A two-electron GaN quantum dot in a magnetic field

Two electrons move in a continuous plane with ħω₀ = 1 meV of parabolic confinement and a perpendicular field of 3 T. GaN is modelled by one band with m* = 0.2, dielectric constant 9.5 and |g*| = 2, taking 1 hartree = 27211.4 meV and μ_B = 0.057884 meV/T as exact. Is the ground state a singlet or a triplet?

Bounds on ε, on energies and on the fields at which levels change order are rounded outwards (lower ones down, upper ones up). Percentages come from the printed bounds.

In meV, ½ħω_c = 0.057884 × 3/0.2 = 0.868260, ħω = √(1² + 0.868260²) = 1.32434, and the effective hartree is 27211.4 × 0.2/9.5² = 60.3023. So the relative motion is p² + r²/4 + λ/r with λ = √(60.3023/1.32434) = 6.74788. If λ/r raises its lowest level of angular momentum m by ε, the energy is 1.32434(2 + m + ε) − 0.868260m, less 2 × 0.057884 × 3 = 0.34730 for the triplets of odd m. Only m ≥ 0 can win.

In the free state, Bazley gives ε ≥ min(λ/⟨r⟩, 2), and first order ε ≤ λ⟨r⟩/(2m + 1). The tangent 1/r ≥ 3/2a − r²/2a³ leaves an oscillator.
m | ⟨r⟩ | Bazley | a | tangent | first order
0 | √(π/2) | 2.000 | 2.5 | 4.0487 + 1(√0.1363 − 1), so 3.417 | 8.458
1 | (3/2)√(π/2) | 2.000 | 2.7 | 3.7488 + 2(√0.3143 − 1), so 2.870 | 4.229
2 | (15/8)√(π/2) | 2.000 | 3 | 3.3739 + 3(√0.5002 − 1), so 2.495 | 3.172
3 | (35/16)√(π/2) | 2.000 | 3.2 | 3.1631 + 4(√0.5881 − 1), so 2.230 | 2.643
4 | (315/128)√(π/2) | 2.000 | 3.5 | 2.8919 + 5(√0.6852 − 1), so 2.030 | 2.313

Now let f be that state times n powers of r. Rayleigh–Ritz gives upper bounds, and the inner projection λ/r ≥ λ|g⟩⟨g|r|g⟩⁻¹⟨g|, on the functions g = (free Hamiltonian − energy)f, gives lower ones.
m | at λ = 0 | simple bounds | n = 8
0 | 2.649 | [7.173, 13.850] | [8.08597, 8.08598]
1 | 2.757 | [6.558, 8.359] | [7.12210, 7.12211]
2 | 3.561 | [6.865, 7.762] | [7.23891, 7.23892]
3 | 3.670 | [6.622, 7.170] | [6.88606, 6.88607]
4 | 4.473 | [7.161, 7.537] | [7.35861, 7.35862]
The tangent at a = 3.7 puts m = 5 above 7.064 even with the Zeeman term, and rises by about 0.27 for each further m. So the ground state is the m = 3 triplet, with the m = 2 singlet 0.35284 to 0.35286 meV higher. Of the listed m, the simple bounds would leave m = 1, 2, 3 and 4 open.

The first five m have these energies at other fields, where a higher m may lie lower.
B (T) | ħω | λ | m = 0 | m = 1 | m = 2 | m = 3 | m = 4
0 | √(1 + 0²) = 1.000 | 7.765 | [6.524, 6.525] | [6.696, 6.697] | [7.144, 7.145] | [7.764, 7.765] | [8.487, 8.488]
0.75 | √(1 + 0.21707²) = 1.0233 | 7.677 | [6.639, 6.640] | [6.513, 6.514] | [6.844, 6.845] | [7.177, 7.178] | [7.789, 7.790]
1.5 | √(1 + 0.43413²) = 1.0902 | 7.437 | [6.967, 6.968] | [6.553, 6.554] | [6.792, 6.793] | [6.871, 6.872] | [7.408, 7.409]
4.5 | √(1 + 1.302²) = 1.642 | 6.060 | [9.540, 9.541] | [8.053, 8.054] | [8.105, 8.106] | [7.391, 7.392] | [7.873, 7.874]
6 | √(1 + 1.737²) = 2.004 | 5.486 | [11.131, 11.132] | [9.140, 9.141] | [9.163, 9.164] | [8.128, 8.129] | [8.663, 8.664]
9 | √(1 + 2.605²) = 2.790 | 4.649 | [14.414, 14.415] | [11.452, 11.453] | [11.486, 11.487] | [9.877, 9.878] | [10.583, 10.584]

These selected pairs of levels provably change order:
m | n | between (T) | width/upper end | time
0 and 1 | 2 | not resolved | – | –
0 and 1 | 3 | 0.25 and 1.54 | 84% | 0.44 s
0 and 1 | 4 | 0.4250 and 0.4345 | 2.2% | 0.25 s
0 and 1 | 6 | 0.42989 and 0.42990 | 0.0023% | 0.18 s
1 and 3 | 8 | 2.30674 and 2.30675 | 0.00043% | 0.28 s